Boundary terms in a cluster bound for the two-orbital Hubbard model on the square lattice with flux π at n = 3/2

Spin-½ electrons move on an infinite two-dimensional lattice with sites A and B in each cell. Each site i also has a second orbital, labelled i′. Each cell's bonds, with the far end's cell offset in brackets, are of two types:
  α: A–B, B–A(1,0), with t = 1, t′ = 0.5
  β: A–A(0,1), with t = 1, t′ = 0.5; B–B(0,1), with t = −1, t′ = −0.5
Each site has four bonds.

  H = Σ_bonds [−t T_ij − t′ T_i′j′] + Σ_sites [U d_i + U₂ d_i′ + U′ n_i n_i′],

with T_ij = Σ_σ (c†_iσ c_jσ + h.c.), n_i = n_i↑ + n_i↓ and d_i = n_i↑ n_i↓. Here U = 4, U₂ = 4 and U′ = 4. There are n = 3/2 electrons per site, or 3 per cell, and e is the ground-state energy per site.

Take the cluster A00 B00 A01, with sites numbered 1 to 3 in that order. Sites are named by position, so B10 is site B of cell (1,0). Which equalities between the means of equivalent operators raise its lower bound on e most, once the weights of H's own terms are optimized?

Bounds are rounded outwards (lower ones down, upper ones up). Gaps and percentages come from the printed numbers.

Averaging a ground state over the lattice's symmetries keeps its energy and gives equivalent terms equal means. All sites are equivalent. Symmetries may change signs of c, so within a type a hopping on a bond of opposite t counts with a minus sign. So if a cluster operator h has the same total coefficient, for each type of term, as one cell of H − μ Σ (n_i + n_i′), then 2e − 3μ = ⟨h⟩, which is at least the lowest level λ of h over all sectors of particle number and Sᶻ. Each bound has its own best μ, and a cluster's means refer to a mixture of the lowest states of h with the right density. The cluster has the bonds α 12, β 13. Equal weights give
  h = −2(T_12 + T_13) − (T_1′2′ + T_1′3′) + (8/3)(d_1 + d_1′ + d_2 + d_2′ + d_3 + d_3′) + (8/3)(n_1 n_1′ + n_2 n_2′ + n_3 n_3′) − μ[(2/3)(n_1 + n_1′ + n_2 + n_2′ + n_3 + n_3′)],
and e ≥ −1.3642 at μ ≈ 3.61. The largest sector has 400 states. Some of the means that should agree are (uncertified)
  d_1 0.188, d_2 0.051, d_3 0.051;
  d_1′ 0.091, d_2′ 0.116, d_3′ 0.116;
  n_1 n_1′ 0.555, n_2 n_2′ 0.360, n_3 n_3′ 0.360;
  n_1 0.921, n_2 0.539, n_3 0.539;
  n_1′ 0.729, n_2′ 0.885, n_3′ 0.885.
The optimized weights, at μ = 3.53, round to
  h = −2 T_12 − T_1′2′ − 2 T_13 − T_1′3′ + 5 d_1 + 1.5 d_2 + 1.5 d_3 + 5.04 d_1′ + 1.48 d_2′ + 1.48 d_3′ + 4.74 n_1 n_1′ + 1.63 n_2 n_2′ + 1.63 n_3 n_3′ − 3.96 n_1 − 1.55 n_2 − 1.55 n_3 − 4.04 n_1′ − 1.51 n_2′ − 1.51 n_3′.
With 0, 1, 2, … electrons the lowest levels are about 0.00, −5.83, −9.93, −11.88, −13.165, −13.163, −12.52, −11.02, −8.80, −4.90, 0.25, 8.27, 19.76. The proved minimum gives e ≥ [−13.1654 + 3.53 × 3]/2 = −1.2877. A separate certificate, not shown, has less rounded coefficients, and its own minimum over all particle numbers gives −1.2872.

Upper bounds come from trial states. Uncorrelated sites, filled at random so as to minimize just the on-site terms, have energy 2. A Hartree–Fock state in a doubled cell (local spins up to 0.47, a net spin of 0.25 per site, orbital occupations that differ by up to 0.88 on equivalent sites) gives e ≤ 0.4421. Separate strips holding 3/4 of the bonds, in matrix-product states of bond dimension 120, give e ≤ 0.4441. A gap is the distance from a lower bound to 0.4421, relative to the energy 2 − 0.4421 = 1.5579 gained over the uncorrelated sites.

If operators F and G are equivalent in the lattice, a multiple of F − G may be added to h, and the best one forces ⟨F⟩ = ⟨G⟩. The sign changes can also make a mean vanish. Such operators are left out here, although forcing them to zero may gain more than any of these relations. We write S_i for the spin at i, X_ij = Σ_σ (c†_iσ c_jσ + h.c.) n_i,−σ and S_ij = ½ c†_i σ c_j + h.c. (σ being the Pauli matrices). For the five types of operator whose means disagree most, among simple ones on up to three orbitals, imposing just the most violated relation gives
  n_2 T_2′3′ + n_3 T_2′3′, with mean 1.768: e ≥ −1.1084;
  n_2′ T_23 + n_3′ T_23, with mean 0.822: e ≥ −1.1103;
  X_2′3′ + X_3′2′, with mean 0.686: e ≥ −1.1692;
  X_23 + X_32, with mean 0.589: e ≥ −1.1717;
  d_2 T_2′3′ + d_3 T_2′3′, with mean 0.252: e ≥ −1.2072.
Each step below makes such trials and keeps the best, reoptimizing all coefficients. An arrow is a translation, and ~ another symmetry.
step | F | G | their sites | ⟨F⟩, ⟨G⟩ before | both after | lower bound | its rise as a share of the starting gap
1 | n_2 T_2′3′ | −n_3 T_2′3′ | B00 A01 ~ A01 B00 | 0.884, −0.884 | 0.000 | −1.1084 | 10%
2 | n_2′ T_23 | −n_3′ T_23 | B00 A01 ~ A01 B00 | 0.735, −0.735 | −0.00001 | −0.9383 | 10%
3 | X_23 | −X_32 | B00 A01 ~ A01 B00 | 0.144, −0.144 | 0.000 | −0.9198 | 1.1%
4 | −n_3 T_23′ | n_2 T_2′3 | A01 B00 ~ B00 A01 | 0.164, −0.160 | 0.025 | −0.9198 | 0%
5 | X_2′3′ | −X_3′2′ | B00 A01 ~ A01 B00 | 0.078, −0.078 | −0.00008 | −0.9049 | 0.9%
6 | n_1 T_33′ | n_3 T_11′ | A00 A01 ~ A01 A00 | 0.130, −0.037 | −0.001 | −0.9049 | 0%
7 | S_2′·S_23 | −S_3′·S_23 | B00 A01 ~ A01 B00 | 0.121, −0.121 | 0.000 | −0.9049 | 0%

At step 5 the largest mismatch, 0.208 between S_2′·S_23 and −S_3′·S_23, would have gained almost nothing, against 0.0149 for the one kept.

Optimizing the weights of H's terms imposes 10 relations and gives −1.2872. Whole families (on any orbitals, primed or not), with P_ij = c†_i↑ c†_i↓ c_j↓ c_j↑ + h.c., Y_ij = Σ_σ (c†_iσ c_jσ + h.c.)(n_i,−σ − n_j,−σ)² and R_kij = c†_k↑ c†_k↓ (c_i↓ c_j↑ + c_j↓ c_i↑) + h.c., add to that:
family | more relations | lower bound | share of that gap closed
+ n_k T_ij | 18 | −0.9260 | 21%
+ X_ij | 16 | −1.0169 | 16%
+ d_k T_ij | 18 | −1.1238 | 9.4%
+ n_i d_j | 16 | −1.2848 | 0.1%
+ n_i n_j | 3 | −1.2848 | 0.1%
+ n_k S_i·S_j | 18 | −1.2861 | 0.1%
+ the families on up to two orbitals together | 60 | −1.0056 | 16%
The single families' largest mismatches at the optimized weights are n_2 T_2′3′ 0.884 against −n_3 T_2′3′ −0.884; X_2′3′ 0.343 against −X_3′2′ −0.343; d_2 T_2′3′ 0.126 against −d_3 T_2′3′ −0.126; n_1′ d_2 0.123 against n_2′ d_1 0.117; n_1′ n_3 0.637 against n_1 n_3′ 0.625; n_1 S_1′·S_2′ −0.140 against n_2 S_1′·S_2′ −0.145.
The families d_i d_j, n_k n_i n_j, d_k S_i·S_j, T_ij, S_i·S_j, P_ij, Y_ij, S_k·S_ij and R_kij, with 85 relations in all, gain next to nothing alone and have no row.

Result: −0.9049 ≤ e ≤ 0.4421, a gap of 86%. The lower bound comes from step 7, by a separate certificate that is not shown.